Testing second-order perturbation theory for a cosine potential between two walls

(a) A particle on 0 < θ < π, with ψ = 0 at both ends, has H = −d²/dθ² + V with V = 2 cos θ − 3 cos 3θ (ħ²/2m = 1). E₀ is its lowest energy. Let C be the energy through second order in P = V. First order is too high and the second-order term is negative, which suggests E₀ ≥ C. Prove or refute this.
(b) As in (a), with V = 4 cos θ − 3 cos 3θ.

Bounds are rounded outwards (lower ones down, upper ones up), and in the proof C is rounded towards E₀. Gaps and percentages come from the rounded numbers as printed.

(a) Writing ψ = f(θ) sin θ turns H into −∇² + V on f, where ∇²f = f″ + 2f′ cot θ, with weight sin²θ, and V gains the constant 1. With c = cos θ ∈ [−1, 1] and the constant 1 included, V = −12c³ + 11c + 1.

Without P = 11c − 12c³ the state is φ = 1, at energy 1. Averaging over the normalized measure, ⟨cⁿ⁺²⟩/⟨cⁿ⟩ = (n + 1)/(n + 4) and odd moments vanish, so ⟨c²⟩ = 1/4, ⟨c⁴⟩ = 1/8 and ⟨c⁶⟩ = 5/64. Then the first order is ⟨−12c³ + 11c⟩ = 0. The correction gφ solves −∇²g = 12c³ − 11c, and matching powers gives g = 4c³/5 − 31c/15. The second order is
  ⟨gP⟩ = ⟨−48c⁶/5 + 168c⁴/5 − 341c²/15⟩ = −3/4 + 21/5 − 341/60 = −67/30
so C = 1 − 67/30 = −37/30 < −1.23.

For real W(θ), integrating ‖f′ + Wf‖² by parts gives H = A†A + U, with A = d/dθ + W and U = V + div W − W², where div W = W′ + 2W cot θ. As A†A ≥ 0, E₀ ≥ inf U, and a number lies under U if the difference can be written with no negative term. With W = (bc² + a) sin θ, U = b²c⁶ + (2ab − b²)c⁴ + (5b − 12)c³ + (a² − 2ab)c² + (3a − 2b + 11)c + 1 − a², and inf U is largest near a = −1.19 and b = 2.09. For W = (2c² − 5/4) sin θ,
  div W = 10c³ − 31c/4 and W² = −4c⁶ + 9c⁴ − 105c²/16 + 25/16
  U = 4c⁶ − 9c⁴ − 2c³ + 105c²/16 + 13c/4 − 9/16
  U + 39/40 = (c + 1/4)²[4(c² − c/4 − 1)² + (c + 1)(3/4 − c/2) + 351/592] + (1445/2368)(c + 61/170)² ≥ 0
so E₀ ≥ −39/40 > −0.98. That exceeds C, so the claim is true here.

Upper bound. The mean energy of any trial state is at least E₀. Take f = 1 − c, so that f′ = sin θ. Averaging over the normalized measure, ⟨cⁿ⁺²⟩/⟨cⁿ⟩ = (n + 1)/(n + 4) and odd moments vanish, so ⟨c²⟩ = 1/4 and ⟨c⁴⟩ = 1/8. Then
  norm = ⟨c² − 2c + 1⟩ = 1/4 + 1 = 5/4
  kinetic = ⟨−c² + 1⟩ = −1/4 + 1 = 3/4
  potential = ⟨−12c⁵ + 24c⁴ − c³ − 21c² + 9c + 1⟩ = 3 − 21/4 + 1 = −5/4
and E₀ ≤ (3/4 − 5/4)/(5/4) = −2/5 = −0.4.

So −0.98 ≤ E₀ ≤ −0.40, a gap of 17% of the zero-point energy (3.49). Numerically (uncertified) E₀ ≈ −0.563. On the same scale the lower bound misses it by 12%, and the upper by 4.7%. C ≈ −1.233 lies below the numerical E₀ by 19% of that scale.

(b) With c = cos θ ∈ [−1, 1] and the constant 1 included, V = −12c³ + 13c + 1.

Without P = 13c − 12c³ the state is φ = 1, at energy 1. Averaging over the normalized measure, ⟨cⁿ⁺²⟩/⟨cⁿ⟩ = (n + 1)/(n + 4) and odd moments vanish, so ⟨c²⟩ = 1/4, ⟨c⁴⟩ = 1/8 and ⟨c⁶⟩ = 5/64. Then the first order is ⟨−12c³ + 13c⟩ = 0. The correction gφ solves −∇²g = 12c³ − 13c, and matching powers gives g = 4c³/5 − 41c/15. The second order is
  ⟨gP⟩ = ⟨−48c⁶/5 + 216c⁴/5 − 533c²/15⟩ = −3/4 + 27/5 − 533/60 = −127/30
so C = 1 − 127/30 = −97/30 < −3.23.

With W = (bc² + a) sin θ, U = b²c⁶ + (2ab − b²)c⁴ + (5b − 12)c³ + (a² − 2ab)c² + (3a − 2b + 13)c + 1 − a², and inf U is largest near a = −1.44 and b = 2.01. For W = (2c² − 3/2) sin θ,
  div W = 10c³ − 17c/2 and W² = −4c⁶ + 10c⁴ − 33c²/4 + 9/4
  U = 4c⁶ − 10c⁴ − 2c³ + 33c²/4 + 9c/2 − 5/4
  U + 23/12 = 4c⁶ − 10c⁴ − 2c³ + 33c²/4 + 9c/2 + 2/3 = (c + 3/10)²[4(c² − 3c/10 − 6/5)² + (8/25)(c + 43/40)² + 3911/5000] + (99c/3125 + 418/9375) ≥ 0
so E₀ ≥ −23/12 > −1.92. That exceeds C, so the claim is true here.

Upper bound. Take f = 1 − c, so that f′ = sin θ. Averaging over the normalized measure, ⟨cⁿ⁺²⟩/⟨cⁿ⟩ = (n + 1)/(n + 4) and odd moments vanish, so ⟨c²⟩ = 1/4 and ⟨c⁴⟩ = 1/8. Then
  norm = ⟨c² − 2c + 1⟩ = 1/4 + 1 = 5/4
  kinetic = ⟨−c² + 1⟩ = −1/4 + 1 = 3/4
  potential = ⟨−12c⁵ + 24c⁴ + c³ − 25c² + 11c + 1⟩ = 3 − 25/4 + 1 = −9/4
and E₀ ≤ (3/4 − 9/4)/(5/4) = −6/5 = −1.2.

A more flexible state does better. Take f = 1 − 2c + c², so that f′ = (2 − 2c) sin θ. With ⟨c⁶⟩ = 5/64 as well,
  norm = ⟨c⁴ − 4c³ + 6c² − 4c + 1⟩ = 1/8 + 3/2 + 1 = 21/8
  kinetic = ⟨−4c⁴ + 8c³ − 8c + 4⟩ = −1/2 + 4 = 7/2
  potential = ⟨−12c⁷ + 48c⁶ − 59c⁵ − 3c⁴ + 62c³ − 46c² + 9c + 1⟩ = 15/4 − 3/8 − 23/2 + 1 = −57/8
and E₀ ≤ (7/2 − 57/8)/(21/8) = −29/21 < −1.38.

So −1.92 ≤ E₀ ≤ −1.38, a gap of 15% of the zero-point energy (3.68). Numerically (uncertified) E₀ ≈ −1.525. On the same scale the lower bound misses it by 11%, and the upper bounds −1.20 and −1.38 by 8.8% and 3.9%. C ≈ −3.233 lies below the numerical E₀ by 46% of that scale.